Confining the equilibrium size of ¹A₂″ in two electrons on four charges 1/2 (centred triangle)

Two electrons move in the continuum around fixed point charges: X(2), X(3) and X(4) form an equilateral triangle, at a distance R from X(1) at its centre. In atomic units Ĥ = h₁ + h₂ + 1/r₁₂ + C/R, with h = −∇²/2 − (1/2)/r_X(1) − (1/2)/r_X(2) − (1/2)/r_X(3) − (1/2)/r_X(4). Here C/R is the centres' exact repulsion, so C is 3·(1/4)/1 + 3·(1/4)/1.732 ≈ 1.183. The point group is D3h, with X(1) at (0, 0, 0)R, X(2) at (1.00, 0, 0)R, X(3) at (−0.50, 0.87, 0)R and X(4) at (−0.50, −0.87, 0)R. E(R) is the lowest level in ¹A₂″ (transforming like z). Where is its minimum, with the shape held fixed?

Bounds are rounded outwards (lower ones down, upper ones up), C is rounded down in the bound for small R, and each chord's constant term comes from its rounded slope. Gaps and percentages come from the printed numbers, and the gaps are rounded up.

At each size, h is replaced by certified lower bounds on its levels, and 1/r₁₂ by the smaller (Q r₁₂ Q)⁻¹ on a set Q of orbital pairs. That is Bazley's lower bound on E, and it also gives a ρ below the next level. A normalized ψ of K correlated Gaussians gives the upper bound λ, with residual r = (Ĥ − λ)ψ. For a shift c that makes Ĥ + c positive, (Ĥ − E)(Ĥ − ρ)/(Ĥ + c) ≥ 0. This weighted form of Temple's inequality puts E within the gap μ(ρ + c)/(ρ − λ) of λ, for a certified μ ≥ ⟨r|(Ĥ + c)⁻¹|r⟩, rounded up far enough to cover the rounding of λ. An uncertified scan with a small basis locates the well and guides the choice of sizes. At R = 2.61, where ρ = −0.302 and c = 1.497:

K | λ | weighted gap
8 | −0.3059 | 0.00244·1.195/0.0039 ≤ 0.7477
16 | −0.3069 | 0.000447·1.195/0.0049 ≤ 0.1091
32 | −0.3071 | 5.70×10⁻⁵·1.195/0.0051 ≤ 0.0134
64 | −0.30715 | 1.04×10⁻⁵·1.195/0.00515 ≤ 0.00242
128 | −0.307153 | 1.62×10⁻⁶·1.195/0.005153 ≤ 0.000376

The well's lowest upper bound is U = −0.307153, at R = 2.61. Other sizes, each with its own c, can do with fewer Gaussians where they lie well above that:

R | Bazley | ρ | K | λ | weighted gap | best lower bound L | seconds
1.2 | −0.1731 | −0.156 | 8 | −0.1694 | 0.00330·1.949/0.0134 ≤ 0.4800 | −0.1731 | 14
2.1 | −0.3015 | −0.289 | 64 | −0.299578 | 6.69×10⁻⁶·1.358/0.010578 ≤ 0.000859 | −0.300437 | 41
2.45 | −0.3083 | −0.301 | 128 | −0.306542 | 1.50×10⁻⁶·1.227/0.005542 ≤ 0.000333 | −0.306875 | 100
2.61 | −0.3087 | −0.302 | 128 | −0.307153 | 1.62×10⁻⁶·1.195/0.005153 ≤ 0.000376 | −0.307529 | 95
2.8 | −0.3081 | −0.303 | 128 | −0.306555 | 1.60×10⁻⁶·1.145/0.003555 ≤ 0.000516 | −0.307071 | 93
3 | −0.3065 | −0.303 | 128 | −0.304826 | 1.66×10⁻⁶·1.093/0.001826 ≤ 0.000994 | −0.305820 | 100
3.2 | −0.3039 | −0.303 | 32 | −0.3022 | no bound | −0.3039 | 15
4 | −0.2942 | −0.295 | 32 | −0.2886 | no bound | −0.2942 | 18
5 | −0.2872 | −0.288 | 32 | −0.270 | no bound | −0.2872 | 15
11 | −0.2445 | −0.245 | 32 | −0.203 | no bound | −0.2445 | 15
23 | −0.2289 | −0.230 | 32 | −0.176 | no bound | −0.2289 | 37

Scaling lengths by R turns R²Ĥ into a kinetic energy plus R times a fixed potential, so R²E is concave and lies above its chords. Between sizes a and b, R²(E − U) is therefore at least its own chord less |U|(R − a)(b − R). Give each size with L > U the reach w = R√((L − U)/|U|), rounded down. By Cauchy–Schwarz, E stays above U between two sizes whose reaches add up to more than the step between them:

R | L − U | w | w + next w, against the step
1.2 | 0.134053 | 0.792 | 1.102 > 0.9
2.1 | 0.006716 | 0.31 | 0.3837 > 0.35
2.45 | 0.000278 | 0.0737 | —
2.61 | −0.000376 | no reach | —
2.8 | 0.000082 | 0.0457 | 0.2427 > 0.2
3 | 0.001333 | 0.197 | 0.526 > 0.2
3.2 | 0.003253 | 0.329 | 1.15 > 0.8
4 | 0.012953 | 0.821 | 2.091 > 1
5 | 0.019953 | 1.27 | 6.23 > 6
11 | 0.062653 | 4.96 | 16.56 > 12
23 | 0.078253 | 11.6 | —

For small R, uniting the centres and dropping the electrons' repulsion (1s², charge 2) gives E ≥ −4 + 1.183/R, which is at least −0.06 up to R = 0.3. Its reach there is 0.269, and 1.061 > 0.9 joins it to R = 1.2. Over R ≤ 23, then, E is lowest between R = 2.45 and 2.8 (±6.7%), which proves a local minimum. The chords there, rounded down to R²E ≥ 2.030531 − 1.580632R and 2.198098 − 1.644834R, keep E above −0.30761 and −0.30771, so that minimum is in [−0.30771, −0.307153]. Reaching R = 23 from there costs at least 0.078253. The minimum is between 0.057153 and 0.05771 below separated centres with one 1s electron on a charge 1/2 and one 1s electron on another charge 1/2 (−1/8 − 1/8 = −0.25), a depth known to ±0.48%. Other ways of breaking up, or of changing shape, may lie lower. Bazley's bounds alone first exceed U at R = 2.1 and 3, going outwards.